Replacing the long-range repulsion in cyclopentadienone by a short-range lower bound

The molecule is C₅H₄O, with the SMILES O=C1C=CC=C1. Its six heavy atoms, numbered in that order, have one π orbital each, and the six bonds are 1–2–3–4–5–6 and 2–6. The Hamiltonian is H = −t Σ hᵢⱼ + Σ εᵢnᵢ + U Σ nᵢ↑nᵢ↓ + Σ Vᵢⱼ(nᵢ − 1)(nⱼ − 1), where hᵢⱼ = Σσ (c†ᵢσ cⱼσ + h.c.) hops along a bond. Here t = 2.4 eV and U = 11.26 eV. The site energy εᵢ is −4 eV on oxygen 1, and 0 elsewhere. The geometry is idealized as flat, with bonds of 1.4 Å, regular rings and radial bonds from the rings. The last sum has each pair of atoms once. At r Å apart, Vᵢⱼ is Ohno's form U/√(1 + (Ur/14.4)²) rounded to 0.01 eV, which at the shortest distances gives 7.59 eV at 1.40 Å, 5.54 eV at 2.265 Å and 5.14 eV at 2.49 Å.

E₀ is the lowest energy of this finite Pariser–Parr–Pople model with six π electrons. How much of the repulsion can a short-range model keep, while staying below it as an operator?

Bounds are rounded outwards (lower ones down, upper ones up), and the uniform repulsion W is rounded down. Errors come from the printed numbers.

Up to one-body terms the repulsion is ½Σᵢⱼ Vᵢⱼnᵢnⱼ, with Vᵢᵢ = U. Its rows for inequivalent atoms are:
atom 1: 11.26, 7.59, 5.14, 3.75, 3.75, 5.14
atom 2: 7.59, 11.26, 7.59, 5.54, 5.54, 7.59
atom 3: 5.14, 7.59, 11.26, 7.59, 5.54, 5.54
atom 4: 3.75, 5.54, 7.59, 11.26, 7.59, 5.54

Put xᵢ = nᵢ − ρᵢ, with ρ = (1.31, 0.69, 1.04, 0.96, 0.96, 1.04) rounded from the symmetry-averaged density of H's numerical ground state, so that Σxᵢ = 0; all eigenvalues below are on such neutral vectors. If V − W is positive semidefinite on them, dropping ½x·(V − W)x can only lower the energy. This is Onsager's argument, and it leaves the repulsion W and a one-body potential. The simpler model's ground state, tried in the full H, also gives an upper bound. A uniform on-site W can be as large as V's least eigenvalue, 2.162 eV, whose charge pattern is (0.23, −0.74, 0.42, −0.16, −0.16, 0.42). With W = 2.16 eV, the dropped term's mean in H's numerical ground state is spread over V's eigenvectors as follows.

eigenvalue v | ⟨x²⟩ along it | ½(v − 2.16)⟨x²⟩
2.162 | 0.5696 | 0.001
2.403 | 0.6717 | 0.082
4.551 | 0.5196 | 0.621
6.987 | 0.1519 | 0.367
9.857 | 0.1837 | 0.707

A small semidefinite program then chooses, for each of two ranges, a W that is positive semidefinite on neutral vectors and makes that mean nearly least, and V − W ⪰ 0 is checked exactly after rounding. The table has one entry of each symmetry class where some W isn't 0.

atom or pair | V | W on-site | W up to one bond
1 | 11.26 | 6.55 | 3.73
2 | 11.26 | 0.56 | 2.34
3 | 11.26 | 3.63 | 5.71
4 | 11.26 | 1.64 | 5.02
1–2 | 7.59 | 0 | −0.51
2–3 | 7.59 | 0 | 1.06
3–4 | 7.59 | 0 | 2.05
4–5 | 7.59 | 0 | 1.36

Each interacting model's energy is certified by Cholesky factorization in every spin sector, in about 0.1 s. The best determinant found, which breaks spin symmetry with |n↑ − n↓| up to 0.36, gives −16.117 eV, which is 0.893 eV above the last row's upper bound. Errors are measured from that bound, as shares of this correlation energy.

W | largest eigenvalue of V − W | dropped term's mean in H's state | Σ⟨nᵢ↑nᵢ↓⟩ in the simpler model | E₀ ≥ | E₀ ≤ | lower bound's error
none (Hartree) | 9.86 | 4.041 | 1.52 | −21.984 | −15.756 | 557%
uniform on-site | 7.70 | 1.778 | 1.31 | −19.055 | −16.652 | 229%
on-site | 7.08 | 1.046 | 1.24 | −18.250 | −16.749 | 139%
up to one bond | 5.34 | 0.424 | 1.19 | −17.488 | −16.942 | 54%
all of V | 0.00 | 0.000 | 1.15 | −17.011 | −17.010 | –

Cutting V off in the fluctuations x, while keeping the one-body potential, isn't safe. Taking U alone or U and the bonds' Vᵢⱼ as W leaves least eigenvalues of −9.10 and −9.57 eV in V − W, and gives energies of about −11.306 and −17.736 eV, the first of which is above E₀.